Delsarte–Yudin and Cohn–Woo three-point bounds for 10 particles on the sphere S² with the Riesz repulsion 1/r⁵

N = 10 classical particles lie on the unit sphere in ℝ³, and r is the chord between two. The energy E sums 1/r⁵ over all 45 pairs, and E₀ is its minimum.

Bounds are rounded outwards (lower ones down, upper ones up). The percentages that pairs and triples leave or close come from the printed bounds.

With t = x·y = 1 − r²/2, a pair has f(t) = 1/(2 − 2t)^(5/2). The zonal polynomials of S² are P₁ = t, P₂ = (3t² − 1)/2, P₃ = (5t³ − 3t)/2, P₄ = (35t⁴ − 30t² + 3)/8, P₅ = (63t⁵ − 70t³ + 15t)/8, … By the addition theorem, each structure factor S_k = 1 + (1/5) Σ_pairs P_k(t) is a sum of squares. For h = Σ c_k P_k,
E = 50 c₀ − 5 h(1) + Σ_pairs (f − h) + 5 Σ_(k≥1) c_k S_k,
so E₀ ≥ 50 c₀ − 5 h(1) if h ≤ f and c₁, c₂, … ≥ 0.

Where should h touch f? The uniform moments are ⟨t^j⟩ = 0, 1/3, 0, 1/5, 0, … If S₁ to S_m vanished, a particle's 9 partners would have Σ t^j = 10⟨t^j⟩ − 1 = −1, 7/3, −1, 1, −1, … up to j = m. Rule m, the Gauss or Radau quadrature for these sums, puts w partners at each root t of a polynomial. As f's derivatives are nonnegative, its Hermite interpolant there is an h ≤ f. Each has c_k ≥ 0, and proves E₀ ≥ 5 Σ w f. The last column is the rule's own 1 + Σ w P_(m+1)(t), which no real configuration can make negative. All entries are calculated from the unrounded t and w.
m | polynomial | t (w) | f(t) | lower bound | S_(m+1)
1 | 9t + 1 | −1/9 (9) | 0.1358 | 6.11 | −3.3
2 | (t + 1)(6t − 1) | −1 (2.14), 1/6 (6.86) | 0.03125, 0.2789 | 9.89 | −2.8
3 | 9t² + 3t − 2 | −2/3 (4), 1/3 (5) | 0.04930, 0.4871 | 13.16 | −0.65
4 | (t + 1)(5t² + t − 1) | −1 (0.56), −0.558 (3.79), 0.358 (4.66) | 0.03125, 0.05832, 0.5358 | 13.671 | 2.1
At m = 5, 5t³ + 15t² + 3t − 3 has a root outside (−1, 1). Rule 4 has S₆ = 3.6, S₇ = −1.3, S₈ = 0.61, S₉ = 0.67, S₁₀ = 1.4. Imposing S_k ≥ 0 up to k = 18 gives 13.764.

For an explicit h of degree 4, round the nodes to −1, −0.55, −0.55, 0.35, 0.35 (doubled where h is tangent). Calculated unrounded and shown to 5 decimals, f's divided differences are
order 0: 0.03125, 0.0591, 0.0591, 0.51897, 0.51897
order 1: 0.06189, 0.09532, 0.51096, 1.99604
order 2: 0.0743, 0.46182, 1.65008
order 3: 0.28706, 1.32028
order 4: 0.76535
h = 0.03125 + 0.06189(t + 1) + 0.0743(t + 1)(t + 0.55) + 0.28706(t + 1)(t + 0.55)² + 0.76535(t + 1)(t + 0.55)²(t − 0.35)
= 0.13981 + 0.43547t + 1.18799t² + 1.62643t³ + 0.76535t⁴
= 0.68887 + 1.41133 P₁ + 1.22934 P₂ + 0.65057 P₃ + 0.17494 P₄.
Here f − h = (t + 1)(t + 0.55)²(t − 0.35)² f⁽⁵⁾(ξ)/120 ≥ 0, h(1) = 4.15505 and E₀ ≥ 13.66.

Could real particles follow rule 4? Call its shells A, B, C. The polynomials ℓ_a = Σ ℓ_ak P_k that are 1 on shell a and 0 on the others are 0.2222 + 0.3333 P₁ + 1.1111 P₂, 0.0616 − 1.5851 P₁ − 1.6466 P₂, 0.7162 + 1.2517 P₁ + 0.5355 P₂. Sums of their products would be uniform averages, so a pair in shell c, at t, would carry 10 Σ ℓ_ak ℓ_bk P_k(t)/n_k − ℓ_a(1)δ_bc − ℓ_b(1)δ_ac triangles with the other sides a and b, where n_k = 1, 3, 5 counts harmonics. The table uses the unrounded t and ℓ, and takes each triangle on one of its sides.
ab on c | Gram determinant | count
AA on A | −4 | −0.741
AB on A | −2.428 | 1.409
AC on A | −0.412 | −1.113
BB on A | −1.247 | −2.914
BC on A | −0.04 | 5.291
CC on A | −0.513 | 0.48
BB on B | −0.283 | 1.526
BC on B | 0.472 | 1.687
CC on B | 0.288 | 2.195
CC on C | 0.707 | 1.817
The count is negative for AA on A, AC on A and BB on A. The count is positive, although a negative determinant forbids the triangle, for AB on A, BC on A, CC on A and BB on B.

For three distinct particles x, y, z let u = x·y, v = x·z, p = y·z − uv and q = (1 − u²)(1 − v²). The zonal polynomials of the azimuths about x become Q₀ = 1, Q₁ = p, Q₂ = 2p² − q, Q₃ = 4p³ − 3pq, Q₄ = 8p⁴ − 8p²q + q², Q₅ = 16p⁵ − 20p³q + 5pq², … Averaged over triples, M_k[i, j] = 8⟨u^i v^j Q_k⟩ + ⟨u^(i+j) (1 − u²)^k⟩ is positive semidefinite, by the same addition theorem, and the Gram determinant requires q ≥ p². A semidefinite program adds this up to total degree D, and interval arithmetic verifies its bound.
D | moments | nearest shells t (w) with w > 0.06, uncertified | lower bound | seconds
8 | 40 | …, −0.77 (1.1), −0.66 (0.8), −0.42 (2.2), 0.19 (0.3), 0.37 (4.2) | 13.873 | 0.2
10 | 66 | …, −0.76 (1.4), −0.52 (2.3), −0.07 (0.7), 0.31 (1.6), 0.41 (2.7) | 14.0883 | 0.7
12 | 101 | …, −0.58 (2), −0.34 (0.8), 0.11 (0.9), 0.37 (3.2), 0.46 (0.7) | 14.1365 | 1.2
14 | 146 | …, −0.66 (1.2), −0.47 (1.5), −0.1 (0.5), 0.21 (1.2), 0.41 (3.3) | 14.1586 | 9.3
16 | 203 | …, −0.51 (1.6), −0.32 (0.5), 0.07 (0.5), 0.24 (1.2), 0.41 (3.1) | 14.17364 | 36

The best of 1000 numerical descents has, numerically, the point group D4d and 2 kinds of site (8 + 2). Its pairs lie at t = −1 (×1), −0.760 (×8), −0.637 (×4), −0.426 (×8), 0.182 (×8), 0.397 (×8), 0.426 (×8), where f = 0.03125, 0.04300, 0.05160, 0.07276, 0.2919, 0.6257, 0.7091 (at the unrounded t). Its verified energy gives 14.17364 ≤ E₀ ≤ 14.17750. Pairs alone leave 2.9% of the upper bound. Triples close 26.4% of that at D = 8, 78.4% at D = 10, 90.1% at D = 12, 95.4% at D = 14 and 99.1% at D = 16, leaving 0.027%.

At D = 10 the gain over pairs (uncertified) falls to 95% without q ≥ p², 95% without M₀, 10% without M₁, 42% without M₂, 76% without M₃ and 94% without M₄. It stays above 95% without M₅. At D = 16, S₁ to S₈ are 0.00032, 0.0037, 0.00037, 0.063, 2.5, 2.1, 0.23, 0.47 in the relaxed optimum and 0, 0.0033, 0, 0.050, 2.6, 2.1, 0.19, 0.51 in the trial. On the trial, the certificate's slack comes from penalized triangles (55%), M₃ (18%), M₂ (11%) and smaller terms (16%). No pair's slack can exceed the gap, so interval bounds on it show that a ground state has every r ≥ 0.79.